Raising a lower bound one operator at a time: 5 electrons in 5 orbitals of the radical cation of 1-azabutadiene with its C3–N–H9 angle at 85°

C₃H₅N⁺, the radical cation of 1-azabutadiene (SMILES C=CC=N, with its heavy atoms numbered from the left), with its C3–N–H9 angle set to 85°. Bond lengths in Å: C3–N 1.22; N–H9 1.01. We keep 5 electrons in 5 localized ROHF/cc-pVDZ orbitals of the doublet, and freeze the other 24. Filled in the mean field: 1 = σ(N–H9), 2 = π(C3–N). Half filled: 3 = sp(N). Empty: 4 = π*(C3–N), 5 = σ*(N–H9).

Let a_p and b_p remove an up and a down electron from orbital p, and E_pq = a_p†a_q + b_p†b_q. Then H = Σ h_pq E_pq + ½ Σ (pq|rs) (E_pq E_rs − δ_qr E_ps) is defined by these rounded integrals, with h_pq = h_qp and (pq|rs) = (qp|rs) = (rs|pq). Any others are set to zero. That can drop small repulsion integrals, apart from their mean field, which we add to h. With that and the rounding, this H is only a model of the active space. Energies are in millihartree.
h11 = −3365, h22 = −2854, h33 = −2954, h44 = −2042, h55 = −2230, h13 = −63, h15 = −364, h24 = 432, h35 = 85
(11|11) = 759, (11|22) = 523, (11|33) = 552, (11|44) = 408, (11|55) = 647, (22|22) = 565, (22|33) = 520, (22|44) = 478, (22|55) = 463, (33|33) = 660, (33|44) = 423, (33|55) = 486, (44|44) = 530, (44|55) = 374, (55|55) = 664
(12|12) = 42, (13|13) = 66, (14|14) = 23, (15|15) = 138, (23|23) = 32, (24|24) = 123, (25|25) = 16, (34|34) = 20, (35|35) = 54, (45|45) = 9
(11|13) = −11, (11|15) = 91, (11|24) = −133, (11|35) = 21, (22|13) = 15, (22|15) = 93, (22|24) = −85, (22|35) = −39, (33|13) = 60, (33|15) = 99, (33|24) = −122, (33|35) = −61, (44|13) = 4, (44|15) = 56, (44|24) = 29, (44|35) = −27, (55|13) = −49, (55|15) = −3, (55|24) = −95, (55|35) = 37
(12|14) = −29, (12|23) = 15, (12|25) = 19, (12|34) = −14, (12|45) = −15, (13|15) = 46, (13|24) = −25, (13|35) = −14, (14|23) = −13, (14|25) = −15, (14|34) = 13, (14|45) = 11, (15|24) = −55, (15|35) = −49, (23|25) = 2, (23|34) = −23, (23|45) = −3, (24|35) = 14, (25|34) = −3, (25|45) = −11, (34|45) = 3

E₀ is the lowest energy of this finite-basis H for 5 electrons with total spin 1/2. ⟨H⟩ is linear in the moments γ_pq = ⟨E_pq⟩ and Γ(pq|rs) = ⟨E_pq E_rs⟩ − δ_qr γ_ps, the spin-free one- and two-electron reduced density matrices (RDMs). As H is real, we can take the state to be real, with γ_pq = γ_qp and Γ(pq|rs) = Γ(rs|pq) = Γ(qp|sr). Minimizing ⟨H⟩ over all values of the moments that meet a chosen set of necessary conditions is a semidefinite program, and gives a lower bound (the variational 2-RDM method, or bootstrap).

Our operators are the excitations E_pq, the triplet excitations M_pq = √6 b_p†a_q, the singlet pairs S_pq = b_q a_p + b_p a_q, the triplet pairs T_pq = √6 a_q a_p, the hole pairs S† and T†, and c_p = √2 a_p and c†. The square roots only clear fractions. Averaging a state over all directions of its spin leaves γ and Γ unchanged, so we always do so, for trial states too. Then γ and Γ determine the averages of our operators' products. Normal ordering gives
⟨E_pq†E_rs⟩ = δ_pr γ_qs + Γ(qp|rs)
⟨M_pq†M_rs⟩ = 3δ_pr γ_qs − Γ(qp|rs) − 2Γ(qs|rp)
⟨S_pq†S_rs⟩ = Γ(pr|qs) + Γ(ps|qr)
⟨T_pq†T_rs⟩ = Γ(pr|qs) − Γ(ps|qr)
For holes, add 2δ_pq w_rs + 2δ_rs w_pq − δ_ps w_rq − δ_rq w_ps to each Γ(pq|rs), where w = δ − γ.

The N-representability conditions that we impose are:
- Sum rules, two for the number of electrons and one for the total spin: Σ γ_pp = 5, Σ_r Γ(pq|rr) = 4γ_pq and Σ Γ(pq|qp) = −4.
- Box bounds: 0 ≤ γ_pp ≤ 2, 0 ≤ Γ(pp|qq) ≤ 4, and any other γ is within ±1 and Γ within ±2.
- ⟨A†A⟩ ≥ 0 for each single operator A above.
- The square O†O has ⟨O†O⟩ ≥ 0 for every real combination O of the operators in a chosen basis, so that their moment matrix ⟨A†B⟩ is positive semidefinite. It has a block for each type of operator, and the constant 1 counts as type E. Complete blocks give the P (S, T), Q (S†, T†) and G (E, M) conditions.

This H is small enough to diagonalize, so we do that first. To make a trial state, we take the main kets of the exact lowest state, and optimize and round their amplitudes. This trial state, which we don't normalize, gives an upper bound. In its kets, pq creates the singlet pair a_p†b_q† + a_q†b_p†, pp creates a_p†b_p†, and a lone p creates a_p†.
ψ = 200|11 22 3⟩ − 25|11 44 3⟩ − 15|22 55 3⟩ − 12|11 34 2⟩ + 7|22 33 5⟩ − 6|22 55 1⟩ + 4|12 33 4⟩ − 3|12 45 3⟩ + 3|15 24 3⟩ − 2|11 24 5⟩ + 2|13 22 5⟩ − 2|22 44 3⟩ + 2|44 55 3⟩
Its energy is U ≈ −10051.997, and its correlation energy, counted from its first ket, is 38. The orbitals hold 1.98, 1.96, 1.00, 0.04 and 0.02 electrons. By the gap we mean U minus the lower bound, and by a gain or loss a rise or fall of the lower bound. We also solve with complete blocks beforehand, and use that bound and E₀ to judge our progress and decide when to stop.

We start with the operators that come nearest to annihilating ψ, those whose ⟨A†A⟩ in ψ is under 0.3 times its average over all states with this number and spin:
Block E: all but the constant, E11, E22, E31, E32, E33, E41, E42, E43, E51, E52 and E53
Block M: all but M31, M32, M33, M41, M42, M43, M51, M52 and M53
Block S: all but S11, S12, S13, S22 and S23
Block S†: all but S34†, S35†, S44†, S45† and S55†
Block T: all but T12, T13 and T23
Block T†: all but T34†, T35† and T45†
Block c: c4, c5
Block c†: c1†, c2†
The bound is then −11744.

At each step we look for single operators or small groups that would rule out the current minimizer, and shortlist them, mainly by cheap estimates that use ψ. We try each candidate by solving again, and keep the one that raises the bound most per operator. Those that we show or work through are picked afterwards: the winner, and a sample that favours large gains and violations. Choices are made before rounding, and ties or very near ties are broken arbitrarily. Gains, losses and computed bounds follow from the rounded gaps, so a very small gain or loss shows as zero. Moments, matrix entries, weights and other diagnostics are each rounded from unrounded values, so they can disagree in the last digits, or show as zero when small. Numbers are computed in floating point unless they are called proved. Proved bounds are rounded outwards, and the windows between them come from the printed numbers, as do percentages. By the minimizer we mean the optimal moments, taken near their analytic centre if they aren't unique.

The dual solution is a certificate: it writes ⟨H⟩ as the bound plus nonnegative terms, such as weighted squares. A term's slack is its value in ψ, so the slacks add up to the gap and show where the bound, or ψ, falls short. In a tight certificate, an operator's square can therefore have a large weight only if the operator nearly annihilates ψ. A certificate's split into squares isn't unique, so squares that we quote in different places can come from different splits.

Step 1. The gap is 1692. We try 47 candidates.
Terms with most slack, taking at most one from each block: 138(2 + Γ(15|15)) has 256; 123(2 + Γ(24|24)) has 216; 110(2 − Γ(15|24)) has 210.
The off-diagonal moments that lower the minimizer's energy most, relative to ψ, are γ15 = 1 (−0.01 in ψ; coefficient −728 in ⟨H⟩, counting every term with this moment), Γ(11|24) = 2 (0.10 in ψ; coefficient −266 in ⟨H⟩) and Γ(15|15) = −2 (−0.15 in ψ; coefficient 138 in ⟨H⟩).
As a check, we then solve for each operator not yet in block E, with these gains: the constant → 41; E11 → 41; E22 → 41; E31 → 332; E32 → 152; E33 → 41; E41 → 201; E42 → 594; E43 → 108; E51 → 814; E52 → 146; E53 → 300.
And for each not yet in block M: M31 → 281; M32 → 192; M33 → 185; M41 → 390; M42 → 419; M43 → 93; M51 → 703; M52 → 309; M53 → 220.
And for each not yet in block S: S11 → 494; S12 → 256; S13 → 294; S22 → 288; S23 → 93.
And for each not yet in block S†: S34† → 194; S35† → 249; S44† → 330; S45† → 136; S55† → 490.
And for each not yet in block T: T12 → 37; T13 → 26; T23 → 45.
And for each not yet in block T†: T34† → 49; T35† → 30; T45† → 45.
And for each not yet in block c: c1 → 14; c2 → 23; c3 → 2.
And for each not yet in block c†: c3† → 2; c4† → 6; c5† → 14.
The best of these is also the best of our candidates. We keep E51, which moves an electron from σ(N–H9) to σ*(N–H9). The new certificate has E51 in the square of E15 − 0.8 E24 − 0.71 E35 + 0.52 E51 + …, with weight 132, and its cross terms with E51 supply all of the coefficient 138 of Γ(15|15) in ⟨H⟩.

Step 2. The gap is 878. We try 41 candidates, and show 8.
Terms with most slack: 123(2 + Γ(24|24)) has 216; 50(2 − Γ(13|24)) has 99; 46(2 − Γ(23|34)) has 89.
(a) The minimizer has Γ(24|24) = −2 (−0.24 in ψ; coefficient 123 in ⟨H⟩) and Γ(14|23) = 2 (0.02 in ψ; coefficient −26 in ⟨H⟩). For A = M42, B = M13 and C = M24,
⟨A†A⟩ = 3γ22 − 2Γ(22|44) − Γ(24|42) = 2.89
⟨A†B⟩ = −Γ(13|24) − 2Γ(14|23) = −6, ⟨B†B⟩ = 3γ33 − 2Γ(11|33) − Γ(13|31) = 0.11
⟨A†C⟩ = −3Γ(24|24) = 6, ⟨B†C⟩ = −2Γ(12|43) − Γ(13|42) = 0.01, ⟨C†C⟩ = 3γ44 − 2Γ(22|44) − Γ(24|42) = 0.19
So O = A + 0.8B − 0.8C has ⟨O†O⟩ = −16, against 4.7 in ψ.
Adding M42 would constrain Γ(24|24), Γ(13|24), Γ(14|25), Γ(24|35) and 3 more, whose box-bound terms have slack 216 + 99 + 60 + 55 + 86 = 516. It gains 373.
(b) The minimizer has Γ(13|24) = 2 (0.02 in ψ; coefficient −50 in ⟨H⟩), Γ(24|35) = −2 (−0.02 in ψ; coefficient 28 in ⟨H⟩), γ22 = 0.98 (1.96 in ψ), γ33 = 1.95, γ55 = 0.07, Γ(13|31) = −1.90, Γ(13|53) = −0.02, Γ(24|42) = 0.01 and Γ(35|53) = −0.01. For O = E42 − 0.8 E13 + 0.8 E35,
⟨O†O⟩ = [γ22 + Γ(24|42)] + 0.64[γ33 + Γ(13|31)] + 0.64[γ55 + Γ(35|53)] − 1.6Γ(13|24) + 1.6Γ(24|35) − 1.28Γ(13|53) = 0.99 + 0.03 + 0.04 − 3.20 − 3.20 + 0.03 = −5.31, against 1.9 in ψ.
Adding E42 would constrain Γ(24|24), Γ(13|24) and Γ(24|35), whose box-bound terms have slack 216 + 99 + 55 = 370. It gains 399.
(c) The minimizer has γ33 = 1.95 (1.00 in ψ) and γ24 = 1.00 (0.05 in ψ; coefficient 864 in ⟨H⟩). For A = T23† and B = T34†,
⟨A†A⟩ = 6 − 3γ22 − 3γ33 + Γ(22|33) − Γ(23|32) = 0.09
⟨A†B⟩ = 3γ24 + Γ(23|34) − Γ(24|33) = 3.74, ⟨B†B⟩ = 6 − 3γ33 − 3γ44 + Γ(33|44) − Γ(34|43) = 0.05
So O = A − B has ⟨O†O⟩ = −7.3, against 2.6 in ψ.
Adding T34† would constrain Γ(13|24), Γ(23|34) and Γ(14|23), whose box-bound terms have slack 99 + 89 + 51 = 239. It gains 45.
Gains from other candidates: E43 → 100; M32 → 188; S23 → 94; S44† → 311; c3 → 1.
We keep E42, which moves an electron from π(C3–N) to π*(C3–N).

Step 3. The gap is 479. We try 42 candidates, and show 12.
Terms with most slack: 46(2 − Γ(23|34)) has 89; 30(2 − Γ(14|25)) has 60; 28(2 − Γ(13|35)) has 56.
(a) The minimizer has Γ(14|25) = 2 (0.00 in ψ; coefficient −30 in ⟨H⟩), Γ(14|14) = −2 (−0.02 in ψ; coefficient 23 in ⟨H⟩), γ11 = 1.90, γ44 = 0.12, γ55 = 0.06, Γ(14|41) = −0.06, Γ(14|52) = 0.00 and Γ(25|52) = 0.01. For O = E14 − E25 + E41,
⟨O†O⟩ = [γ44 + Γ(14|41)] + [γ55 + Γ(25|52)] + [γ11 + Γ(14|41)] − 2Γ(14|52) + 2Γ(14|14) − 2Γ(14|25) = 0.06 + 0.07 + 1.84 + 0.00 − 4.00 − 4.00 = −6.03, against 1.9 in ψ.
Adding E41 would constrain Γ(14|25), Γ(14|34), Γ(14|23) and Γ(14|14), whose box-bound terms have slack 60 + 52 + 51 + 46 = 209. It gains 183.
(b) The minimizer has Γ(23|34) = 2 (0.07 in ψ; coefficient −46 in ⟨H⟩), γ22 = 1.72, γ24 = 0.28, Γ(23|32) = −1.06 and Γ(34|43) = −0.03. For O = E34 − 0.9 E32,
⟨O†O⟩ = [γ44 + Γ(34|43)] + 0.81[γ22 + Γ(23|32)] − 1.8[γ24 + Γ(23|34)] = 0.09 + 0.53 − 4.10 = −3.48, against 0.60 in ψ.
Adding E32 would constrain Γ(23|34), Γ(14|23) and Γ(23|25), whose box-bound terms have slack 89 + 51 + 8 = 148. It gains 147.
(c) The minimizer has γ33 = 1.21, Γ(22|44) = 0.05, Γ(24|33) = 0.35, Γ(24|42) = 0.05 and Γ(33|33) = 0.46. For O = M24 + 0.8 M33,
⟨O†O⟩ = [3γ44 − 2Γ(22|44) − Γ(24|42)] + 0.64[3γ33 − 3Γ(33|33)] − 1.6[2Γ(23|34) + Γ(24|33)] = 0.21 + 1.44 − 6.96 = −5.31, against 1.7 in ψ.
Adding M33 would constrain Γ(23|34) and Γ(13|35), whose box-bound terms have slack 89 + 56 = 145. It gains 142.
Gains from other candidates: E33 → 13; M41 → 139; M51 → 68; M52 → 87; M53 → 28; S11 → 53; S13 → 102; S22 → 52; S34† → 136.
We keep E41, which moves an electron from σ(N–H9) to π*(C3–N).

Step 4. The gap is 295.8. We try 36 candidates.
Terms with most slack: 46(2 − Γ(23|34)) has 89; 28(2 − Γ(13|35)) has 56; the square of E15 + 0.75 E13 − 0.69 E35 − 0.68 E24 + … with weight 132 has 39.
Off the diagonal, the energy is lowered most by γ35 = −0.94 (0.00 in ψ; coefficient 170 in ⟨H⟩), Γ(11|24) = 0.57 (0.10 in ψ; coefficient −266 in ⟨H⟩), Γ(13|33) = −1.02 (0.00 in ψ; coefficient 120 in ⟨H⟩) and Γ(23|34) = 2 (0.07 in ψ; coefficient −46 in ⟨H⟩).
As a check, we then solve for each operator not yet in block E, with these gains: the constant → 11.1; E11 → 11.4; E22 → 9.0; E31 → 54.2; E32 → 111.4; E33 → 13.2; E43 → 60.8; E52 → 58.1; E53 → 54.3.
And for each not yet in block M: M31 → 50.5; M32 → 42.7; M33 → 143.7; M41 → 2.2; M42 → 39.5; M43 → 13.8; M51 → 14.5; M52 → 50.6; M53 → 27.6.
And for each not yet in block S: S11 → 7.3; S12 → 9.0; S13 → 49.1; S22 → 53.6; S23 → 106.3.
And for each not yet in block S†: S34† → 96.6; S35† → 64.4; S44† → 9.3; S45† → 15.5; S55† → 41.7.
And for each not yet in block T: T12 → 4.3; T13 → 41.1; T23 → 26.3.
And for each not yet in block T†: T34† → 67.2; T35† → 46.9; T45† → 6.4.
And for each not yet in block c: c1 → 0.0; c2 → 0.0; c3 → 1.1.
And for each not yet in block c†: c3† → 1.6; c4† → 0.0; c5† → 0.0.
The best of these is also the best of our candidates. We keep M33, which flips the spin in sp(N).

Step 5. The gap is 152.1. We try 33 candidates, and show 8.
(a) The minimizer has Γ(25|25) = −2 (0.00 in ψ; coefficient 16 in ⟨H⟩), Γ(25|34) = 2 (0.01 in ψ; coefficient −6 in ⟨H⟩), γ22 = 1.58, γ44 = 0.12, γ55 = 0.08, Γ(25|43) = −0.01, Γ(25|52) = 0.07 and Γ(34|43) = 0.06. For O = E52 + 0.9 E25 − 0.9 E34,
⟨O†O⟩ = [γ22 + Γ(25|52)] + 0.81[γ55 + Γ(25|52)] + 0.81[γ44 + Γ(34|43)] + 1.8Γ(25|25) − 1.8Γ(25|34) − 1.62Γ(25|43) = 1.65 + 0.12 + 0.15 − 3.60 − 3.60 + 0.02 = −5.26, against 1.9 in ψ.
Adding E52 gains 54.9.
(b) The minimizer has Γ(23|25) = −2 (0.00 in ψ; coefficient 4 in ⟨H⟩), Γ(22|22) = 1.17, Γ(33|55) = 0.06 and Γ(35|53) = 0.00. For O = S35 + 0.8 S22,
⟨O†O⟩ = [Γ(33|55) + Γ(35|53)] + 1.28Γ(22|22) + 3.2Γ(23|25) = 0.06 + 1.50 − 6.40 = −4.84, against 2.5 in ψ.
Adding S22 gains 52.6.
Gains from other candidates: E31 → 19.5; M32 → 12.3; M42 → 36.0; M51 → 15.9; M52 → 50.4; T23 → 7.4.
We keep E52, which moves an electron from π(C3–N) to σ*(N–H9). The new certificate has E52 in the square of E25 − 0.97 E14 − 0.49 E54 + 0.22 E52 + …, with weight 37, and its cross terms with E52 supply all of the coefficient 16 of Γ(25|25) in ⟨H⟩.

If a square averages to −v at the minimizer, forcing it up to zero should raise the bound by about kv²/2, where k is its stiffness. A new operator often gains more than that, since it allows other squares too. One extra solve gives the stiffness of every square: 1/k = gᵀ(∇²Φ)⁻¹g, where g is the gradient of that average with respect to the independent moments, and Φ = −μ Σ log det is the interior-point solver's barrier, summed over the blocks and scalar inequalities, at the central path's point with μ = gap/200. These estimates can be a poor guide, so we leave them out at steps where box bounds account for much of the gap.

Step 6. The gap is 97.2. We try 33 candidates, and show 10.
Slack in each block or other part of the certificate, leaving out any that rounds to zero: E 71, M 16, S 4, S† 4, T 1, T† 1.
Terms with most slack: the square of E15 + 0.75 E13 − 0.71 E35 − 0.6 E24 + … with weight 142 has 38; the square of M24 + 0.59 M15 + 0.39 M33 + 0.24 M55 + … with weight 30 has 12.
(a) The minimizer has Γ(14|23) = 0.57 (0.02 in ψ; coefficient −26 in ⟨H⟩) and Γ(24|24) = −0.50 (−0.24 in ψ; coefficient 123 in ⟨H⟩). For A = M24, B = M13 and C = M42,
⟨A†A⟩ = 3γ44 − 2Γ(22|44) − Γ(24|42) = 0.21
⟨A†B⟩ = −2Γ(12|43) − Γ(13|42) = 0.04, ⟨B†B⟩ = 3γ33 − 2Γ(11|33) − Γ(13|31) = 0.24
⟨A†C⟩ = −3Γ(24|24) = 1.51, ⟨B†C⟩ = −Γ(13|24) − 2Γ(14|23) = −1.32, ⟨C†C⟩ = 3γ22 − 2Γ(22|44) − Γ(24|42) = 4.68
So O = A − 0.9B − 0.5C has ⟨O†O⟩ = −1.2, against 0.83 in ψ.
Adding M42 would give the enlarged matrix the lowest eigenvalue −0.70, whose eigenvector's square has stiffness 30, which suggests a gain of 7.4. It gains 19.7.
(b) The minimizer has Γ(13|35) = 0.36 (0.02 in ψ; coefficient −28 in ⟨H⟩) and Γ(13|15) = −0.29 (−0.03 in ψ; coefficient 92 in ⟨H⟩). For A = E15, B = E35, C = E31 and D = E51,
⟨A†A⟩ = γ55 + Γ(15|51) = 0.08
⟨A†B⟩ = Γ(15|53) = −0.03, ⟨B†B⟩ = γ55 + Γ(35|53) = 0.08
⟨A†C⟩ = Γ(13|15) = −0.29, ⟨B†C⟩ = γ15 + Γ(13|35) = 0.29, ⟨C†C⟩ = γ11 + Γ(13|31) = 0.65
⟨A†D⟩ = Γ(15|15) = −0.33, ⟨B†D⟩ = Γ(15|35) = 0.31, ⟨C†D⟩ = Γ(13|51) = 0.01, ⟨D†D⟩ = γ11 + Γ(15|51) = 1.89
So O = A − B + 0.7C + 0.3D has ⟨O†O⟩ = −0.48, against 0.53 in ψ.
Adding E31 would give eigenvalue −0.21 and stiffness 270, so we expect 6.0. It gains 17.7.
Gains from other candidates: E53 → 18.0; M31 → 8.5; M32 → 3.7; M52 → 1.4; S11 → 10.5; S35† → 8.5; S55† → 11.6; T34† → 0.1.
We keep M42, which moves an electron from π(C3–N) to π*(C3–N) and flips its spin. To see why M24 and M42 go together, note that M24|11 44 3⟩ = −M42|11 22 3⟩. These kets have amplitudes −25 and 200 in ψ, so they cancel in M24 − 0.12 M42. Its square averages to 0.013 in ψ, against 0.10 for M24 alone. The new certificate has M42 in the square of M24 − 0.19 M42 − 0.19 M13 − 0.12 M15 + …, with weight 73, and its cross terms with M42 supply 85 of the coefficient 123 of Γ(24|24) in ⟨H⟩.

Step 7. The gap is 77.5. We try 35 candidates, and show 13.
(a) The minimizer has Γ(13|15) = −0.28 (−0.03 in ψ; coefficient 92 in ⟨H⟩), Γ(11|11) = 1.76 (1.98 in ψ), γ11 = 1.876, γ33 = 1.18, γ55 = 0.07, Γ(33|55) = 0.05 and Γ(35|53) = 0.03. For O = S11† + 0.5 S35†,
⟨O†O⟩ = [4 − 4γ11 + 2Γ(11|11)] + 0.25[2 − γ33 − γ55 + Γ(33|55) + Γ(35|53)] + 2Γ(13|15) = 0.02 + 0.21 − 0.56 = −0.33, against 0.21 in ψ.
Adding S35† would give eigenvalue −0.38 and stiffness 18, so we expect 1.3. It gains 9.4.
(b) The minimizer has Γ(15|35) = 0.36 (0.03 in ψ; coefficient −98 in ⟨H⟩), Γ(24|35) = 0.20 (−0.02 in ψ; coefficient 28 in ⟨H⟩), Γ(15|42) = −0.08 (−0.02 in ψ; coefficient −110 in ⟨H⟩), γ44 = 0.08, Γ(15|51) = 0.00 and Γ(24|42) = 0.00. For O = E15 + 0.8 E24 − 0.4 E53,
⟨O†O⟩ = [γ55 + Γ(15|51)] + 0.64[γ44 + Γ(24|42)] + 0.16[γ33 + Γ(35|53)] + 1.6Γ(15|42) − 0.8Γ(15|35) − 0.64Γ(24|35) = 0.07 + 0.05 + 0.19 − 0.13 − 0.29 − 0.13 = −0.24, against 0.16 in ψ.
Adding E53 would give eigenvalue −0.20 and stiffness 370, so we expect 7.4. It gains 19.8.
(c) The minimizer has Γ(11|33) = 2.18, Γ(13|31) = −1.11 and Γ(55|55) = 0.03. For O = S55 − 0.5 S13,
⟨O†O⟩ = 2Γ(55|55) + 0.25[Γ(11|33) + Γ(13|31)] − 2Γ(15|35) = 0.06 + 0.27 − 0.72 = −0.39, against 0.22 in ψ.
Adding S13 would give eigenvalue −0.57 and stiffness 36, so we expect 5.8. It gains 13.1.
Gains from other candidates: E31 → 17.5; E32 → 5.0; M31 → 8.8; M32 → 2.8; M32 and M41 → 7.8; M41 and M43 → 5.2; M51 → 16.3; S35† and S55† → 29.1; S55† → 11.4; T34† → 0.2.
We keep E53, which moves an electron from sp(N) to σ*(N–H9). The new certificate has E53 in the square of E15 + 0.48 E13 − 0.27 E35 − 0.12 E53 + …, with weight 259, and its cross terms with E53 supply −60 of the coefficient −98 of Γ(15|35) in ⟨H⟩.

Step 8. The gap is 57.7. We try 31 candidates, and show 8.
Terms with most slack: the square of E15 + 0.77 E13 + 0.33 E51 − 0.28 E35 + … with weight 192 has 26.
(a) The minimizer has Γ(13|15) = −0.36 (−0.03 in ψ; coefficient 92 in ⟨H⟩), Γ(11|11) = 1.78 (1.98 in ψ), γ11 = 1.89, γ33 = 1.16, γ55 = 0.06, Γ(33|55) = 0.03 and Γ(35|53) = 0.02. For O = S11† + 0.6 S35†,
⟨O†O⟩ = [4 − 4γ11 + 2Γ(11|11)] + 0.36[2 − γ33 − γ55 + Γ(33|55) + Γ(35|53)] + 2.4Γ(13|15) = 0.00 + 0.30 − 0.86 = −0.56, against 0.30 in ψ.
Adding S35† would give eigenvalue −0.53 and stiffness 8.5, so we expect 1.2. It gains 10.2.
(b) The minimizer has Γ(15|15) = −0.31 (−0.15 in ψ; coefficient 138 in ⟨H⟩), Γ(35|55) = −0.02 and Γ(55|55) = 0.02. For O = S35 + 0.9 S55 + 0.3 S11,
⟨O†O⟩ = [Γ(33|55) + Γ(35|53)] + 1.62Γ(55|55) + 0.18Γ(11|11) + 3.6Γ(35|55) + 1.2Γ(13|15) + 1.08Γ(15|15) = 0.05 + 0.03 + 0.32 − 0.07 − 0.43 − 0.33 = −0.43, against 0.20 in ψ.
Adding S11 would give eigenvalue −0.28 and stiffness 160, so we expect 6.3. It gains 15.7.
Gains from other candidates: E31 → 13.9; E43 → 3.4; M31 → 6.9; S13 → 3.0; S55† → 7.7; T35† → 0.8.
We keep S11, which takes a singlet pair from σ(N–H9).

Step 9. The gap is 42.0. We try 31 candidates, and show 11.
Terms with most slack: the square of E15 + 0.52 E13 − 0.28 E24 − 0.24 E35 + … with weight 233 has 12; the square of M24 − 0.18 M13 + 0.16 M33 − 0.16 M42 + … with weight 83 has 3.9.
(a) The minimizer has Γ(23|25) = −0.25 (0.00 in ψ; coefficient 4 in ⟨H⟩) and Γ(13|24) = 0.17 (0.02 in ψ; coefficient −50 in ⟨H⟩). For A = M25, B = M14 and C = M32,
⟨A†A⟩ = 3γ55 − 2Γ(22|55) − Γ(25|52) = 0.04
⟨A†B⟩ = −2Γ(12|54) − Γ(14|52) = 0.00, ⟨B†B⟩ = 3γ44 − 2Γ(11|44) − Γ(14|41) = 0.03
⟨A†C⟩ = −3Γ(23|25) = 0.75, ⟨B†C⟩ = −2Γ(13|24) − Γ(14|23) = −0.62, ⟨C†C⟩ = 3γ22 − 2Γ(22|33) − Γ(23|32) = 2.19
So O = A − 0.9B − 0.5C has ⟨O†O⟩ = −0.70, against 0.70 in ψ.
Adding M32 would give eigenvalue −0.38 and stiffness 3.7, so we expect 0.3. It gains 1.6.
(b) The minimizer has Γ(13|24) = 0.17 (0.02 in ψ; coefficient −50 in ⟨H⟩) and Γ(13|15) = −0.17 (−0.03 in ψ; coefficient 92 in ⟨H⟩). For A = E24, B = E15, C = E31 and D = E42,
⟨A†A⟩ = γ44 + Γ(24|42) = 0.063
⟨A†B⟩ = Γ(15|42) = −0.026, ⟨B†B⟩ = γ55 + Γ(15|51) = 0.059
⟨A†C⟩ = Γ(13|24) = 0.172, ⟨B†C⟩ = Γ(13|15) = −0.174, ⟨C†C⟩ = γ11 + Γ(13|31) = 0.72
⟨A†D⟩ = Γ(24|24) = −0.25, ⟨B†D⟩ = Γ(15|24) = 0.18, ⟨C†D⟩ = Γ(13|42) = −0.03, ⟨D†D⟩ = γ22 + Γ(24|42) = 1.73
So O = A − 0.9B − 0.4C + 0.2D has ⟨O†O⟩ = −0.081, against 0.16 in ψ.
Adding E31 would give eigenvalue −0.069 and stiffness 680, so we expect 1.6. It gains 6.1.
Gains from other candidates: E32 → 2.5; E33 → 1.9; M31 → 2.5; S13 → 3.9; S34† → 3.0; S35† → 4.1; S44† → 2.8; S55† → 5.2; T23 → 0.2.
We keep E31, which moves an electron from σ(N–H9) to sp(N).

Step 10. The gap is 35.9. We try 24 candidates, and show 10.
Slack by part: single operators 0.1, E 22.6, M 5.6, S 2.8, S† 3.5, T 1.0, T† 0.3.
(a) The minimizer has Γ(23|25) = −0.33 (0.00 in ψ; coefficient 4 in ⟨H⟩), Γ(22|22) = 1.55 (1.95 in ψ), γ22 = 1.77, γ33 = 1.17, γ55 = 0.05, Γ(33|55) = 0.02 and Γ(35|53) = 0.02. For O = S22† + 0.6 S35†,
⟨O†O⟩ = [4 − 4γ22 + 2Γ(22|22)] + 0.36[2 − γ33 − γ55 + Γ(33|55) + Γ(35|53)] + 2.4Γ(23|25) = 0.02 + 0.30 − 0.79 = −0.47, against 0.42 in ψ.
Adding S35† would give eigenvalue −0.41 and stiffness 4.0, so we expect 0.3. It gains 1.5.
(b) The minimizer has Γ(14|34) = −0.38 (0.00 in ψ; coefficient 26 in ⟨H⟩), Γ(11|33) = 2.25, Γ(13|31) = −1.14 and Γ(44|44) = 0.02. For O = S44 + 0.5 S13,
⟨O†O⟩ = 2Γ(44|44) + 0.25[Γ(11|33) + Γ(13|31)] + 2Γ(14|34) = 0.04 + 0.28 − 0.76 = −0.44, against 0.31 in ψ.
Adding S13 would give eigenvalue −0.39 and stiffness 23, so we expect 1.7. It gains 4.5.
(c) The minimizer has Γ(25|25) = −0.26 (0.00 in ψ; coefficient 16 in ⟨H⟩), Γ(22|55) = 0.059 (0.031 in ψ), γ55 = 0.051 and Γ(25|52) = 0.02. For O = M25 − 0.1 M52,
⟨O†O⟩ = [3γ55 − 2Γ(22|55) − Γ(25|52)] + 0.01[3γ22 − 2Γ(22|55) − Γ(25|52)] + 0.6Γ(25|25) = 0.015 + 0.052 − 0.156 = −0.089, against 0.064 in ψ.
Adding M52 would give eigenvalue −0.16 and stiffness 38, so we expect 0.5. It gains 1.8.
Gains from other candidates: E32 → 2.7; M32 → 1.1; M43 → 2.0; S22 → 2.7; S44† → 3.6; S55† → 5.5; T13 → 0.7.
We keep S55†, which puts a singlet pair into σ*(N–H9). Note that S11†|22 55 3⟩ = S55†|11 22 3⟩. These kets have amplitudes −15 and 200 in ψ, so they cancel in S11† + 0.075 S55†. Its square averages to 0.0053 in ψ, against 0.027 for S11† alone. The new certificate has S55† in the square of S11† − 0.52 S13† + 0.26 S33† + 0.14 S55† + …, with weight 60, and its cross terms with S55† supply 33 of the coefficient 138 of Γ(15|15) in ⟨H⟩.

Step 11. The gap is 30.4. We try 28 candidates, and show 10.
Terms with most slack: the square of E34 − 0.85 E12 + 0.65 E14 − 0.58 E23 + … with weight 40 has 10; the square of M24 − 0.16 M42 + 0.15 M33 − 0.14 M13 + … with weight 90 has 3.6.
(a) The minimizer has Γ(14|34) = −0.38 (0.00 in ψ; coefficient 26 in ⟨H⟩), γ33 = 1.15 (1.00 in ψ), Γ(13|31) = −1.12 (−0.99 in ψ; coefficient 66 in ⟨H⟩), γ11 = 1.95, γ44 = 0.07, Γ(11|33) = 2.23 and Γ(44|44) = 0.03. For O = S13† + 0.2 S44†,
⟨O†O⟩ = [2 − γ11 − γ33 + Γ(11|33) + Γ(13|31)] + 0.04[4 − 4γ44 + 2Γ(44|44)] + 0.8Γ(14|34) = 0.010 + 0.151 − 0.304 = −0.143, against 0.16 in ψ.
Adding S44† would give eigenvalue −0.23 and stiffness 99, so we expect 2.6. It gains 4.4.
(b) The minimizer has Γ(14|23) = 0.18 (0.02 in ψ; coefficient −26 in ⟨H⟩) and Γ(23|34) = 0.21 (0.07 in ψ; coefficient −46 in ⟨H⟩). For A = M24, B = M31, C = M33 and D = M42,
⟨A†A⟩ = 3γ44 − 2Γ(22|44) − Γ(24|42) = 0.195
⟨A†B⟩ = −Γ(13|24) − 2Γ(14|23) = −0.44, ⟨B†B⟩ = 3γ11 − 2Γ(11|33) − Γ(13|31) = 2.51
⟨A†C⟩ = −2Γ(23|34) − Γ(24|33) = −0.46, ⟨B†C⟩ = 3γ13 − 3Γ(13|33) = 0.01, ⟨C†C⟩ = 3γ33 − 3Γ(33|33) = 2.54
⟨A†D⟩ = −3Γ(24|24) = 0.82, ⟨B†D⟩ = −2Γ(12|43) − Γ(13|42) = −0.02, ⟨C†D⟩ = −2Γ(23|34) − Γ(24|33) = −0.46, ⟨D†D⟩ = 3γ22 − 2Γ(22|44) − Γ(24|42) = 5.35
So O = A + 0.2B + 0.2C − 0.1D has ⟨O†O⟩ = −0.054, against 0.16 in ψ.
Adding M31 would give eigenvalue −0.083 and stiffness 190, so we expect 0.7. It gains 1.3.
(c) For O = S44 + 0.5 S13,
⟨O†O⟩ = 2Γ(44|44) + 0.25[Γ(11|33) + Γ(13|31)] + 2Γ(14|34) = 0.06 + 0.28 − 0.76 = −0.42, against 0.31 in ψ.
Adding S13 would give eigenvalue −0.37 and stiffness 28, so we expect 1.9. It gains 4.1.
Gains from other candidates: E32 → 3.1; E33 → 1.4; E43 → 3.2; M43 → 2.9; M51 → 1.0; M52 → 1.0; M53 → 0.1.
We keep S44†, which puts a singlet pair into π*(C3–N). Note that S22†|11 44 3⟩ = S44†|11 22 3⟩. These kets have amplitudes −25 and 200 in ψ, so they cancel in S22† + 0.12 S44†. Its square averages to 0.00023 in ψ, against 0.061 for S22† alone. The new certificate has S44† in the square of S13† + 0.61 S33† + 0.52 S11† + 0.42 S22† + 0.11 S44† + …, with weight 37, and its cross terms with S44† supply 17 of the coefficient 26 of Γ(14|34) in ⟨H⟩.

Step 12. The gap is 26.03. We try 26 candidates, and show 7.
Slack by part: E 11.9, M 6.8, S 2.2, S† 3.8, T 0.9, T† 0.4.
Off the diagonal, the energy is lowered most by Γ(15|33) = −0.13 (−0.01 in ψ; coefficient 198 in ⟨H⟩), γ24 = 0.027 (0.050 in ψ; coefficient 864 in ⟨H⟩) and Γ(15|22) = −0.11 (−0.02 in ψ; coefficient 186 in ⟨H⟩).
add | lowest eigenvector of the enlarged matrix | eigenvalue −v | eigenvector's square in ψ | k | kv²/2 | gain
E32 | 0.6 E14 − 0.5 E25 + 0.5 E34 − 0.4 E32 + … | −0.18 | 0.11 | 87 | 1.4 | 4.75
M31 | 0.9 M24 + 0.2 M31 − 0.2 M15 + 0.1 M33 + … | −0.15 | 0.16 | 210 | 2.4 | 4.15
M32 | 0.8 M25 − 0.5 M14 − 0.3 M32 − 0.2 M34 + … | −0.24 | 0.24 | 8.0 | 0.23 | 2.07
S22 | 0.6 S35 + 0.6 S44 + 0.4 S55 + 0.2 S22 + … | −0.14 | 0.060 | 48 | 0.47 | 1.14
S34† | 0.8 S12† + 0.5 S23† − 0.4 S34† − 0.1 S14† + … | −0.17 | 0.10 | 240 | 3.5 | 3.86
S35† | 0.8 S22† + 0.4 S35† − 0.3 S33† + 0.2 S11† + … | −0.24 | 0.17 | 7.9 | 0.23 | 2.04
S45† | S12† + 0.2 S23† − 0.1 S45† − 0.04 S25† + … | −0.026 | 0.017 | 920 | 0.31 | 0.28
We keep E32, which moves an electron from π(C3–N) to sp(N). Note that E34|11 34 2⟩ = −2 E32|11 22 3⟩. These kets have amplitudes −12 and 200 in ψ, so they cancel in E34 − 0.12 E32. Its square averages to 0.015 in ψ, against 0.031 for E34 alone. The new certificate has E32 in the square of E34 + 0.87 E14 + 0.51 E45 − 0.28 E32 + …, with weight 31, and its cross terms with E32 supply −15 of the coefficient −26 of Γ(14|23) in ⟨H⟩.

In tables, O combines the new operators, and perhaps some already in the basis, so that its square has a negative average at the minimizer.

Steps 13 to 21, showing only what we keep:
step | gap | add | O | ⟨O†O⟩ | in ψ | gain
13 | 21.28 | S35† | S33† − 0.2 S35† | −0.028 | 0.044 | 2.03
14 | 19.25 | S34† | S23† + 0.9 S12† − 0.4 S34† | −0.11 | 0.10 | 1.31
15 | 17.94 | S45† | S12† − 0.2 S34† − 0.1 S45† | −0.026 | 0.032 | 1.21
16 | 16.73 | E33 | E24 − 0.6 E15 + 0.2 E42 − 0.1 E31 − 0.1 E33 − 0.1 E51 | −0.010 | 0.012 | 1.17
17 | 15.56 | S22 | S44 + 0.1 S22 | −0.060 | 0.0029 | 1.80
18 | 13.76 | S13 | S44 − 0.6 S55 + 0.3 S13 + 0.1 S22 | −0.063 | 0.077 | 2.01
19 | 11.75 | M51 | M15 − 0.9 M24 + 0.2 M42 − 0.13 M51 | −0.047 | 0.059 | 1.56
20 | 10.19 | E43 | E25 + 0.8 E23 − 0.2 E43 | −0.025 | 0.027 | 0.66
21 | 9.53 | M31 | M24 − 0.13 M42 + 0.1 M33 + 0.06 M31 + 0.03 M51 | −0.0081 | 0.013 | 0.54

With 21 operators added, the bound is −10060.99 and the gap is 8.99. We stop here to keep the program small.

To judge what completing one block would gain, we can add up kv²/2 over the negative eigenvectors that it would have at the last minimizer:
block | lowest eigenvalue | Σ kv²/2 | gain
E | −0.016 | 0.42 | 1.00
M | −0.019 | 0.47 | 0.53
S | −0.016 | 0.12 | 0.11
T | −0.0011 | 0.01 | 0.02
T† | −0.0089 | 0.16 | 0.31
Completing every block, which gives all of P, Q and G, would leave a gap of 7.21. Adding the T1 and T2 conditions as well, ⟨O†O + OO†⟩ ≥ 0 for every cubic O, would leave 1.505.

Every eigenstate is also stationary, with ⟨[H, E_pq]⟩ = 0, which is linear in the same moments.
This is what the most violated of these conditions would have gained at step 7, where the gap was 77.5 and our choice gained 19.8:
condition | value at the minimizer | gain
⟨[H, E13]⟩ = 0 | 2.9 | 0.0
⟨[H, E15]⟩ = 0 | 11 | 0.0
⟨[H, E24]⟩ = 0 | 12 | 0.0
⟨[H, E35]⟩ = 0 | 61 | 1.1
Imposing them for all p and q gains 1.2 at that step, 0.19 with the final basis, and 0.00 with complete blocks.

The sum-of-squares certificate for the conditions that we chose, rounded to rational numbers and verified in exact arithmetic, proves E₀ ≥ −10060.99. These are some of its main squares:
weight | operator | slack
340 | E15 − 0.25 E35 − 0.2 E24 + 0.13 E13 + … | 1.3
119 | S24 + 0.5 S44 − 0.07 S15 + 0.07 S35 + … | 0.7
101 | S55 − 0.44 S15 + 0.38 S35 + 0.13 S44 + … | 0.3
100 | E24 − 0.14 E13 + 0.14 E42 − 0.07 E31 + … | 0.5
78 | S11† + 0.19 S22† + 0.18 S33† − 0.14 S13† + … | 0.2
72 | M24 − 0.22 M15 − 0.14 M42 − 0.11 M55 + … | 0.8
Since E15 takes an electron from the nearly empty σ*(N–H9), it nearly annihilates ψ, and its square averages to only 0.017 there.

With the trial state, we have proved −10060.99 ≤ E₀ ≤ −10051.99, a window of 9.00, or 24% of ψ's correlation energy. Our earlier diagonalization gave E₀ ≈ −10052.84, so the lower bound is off by 8.15 and the upper by 0.85.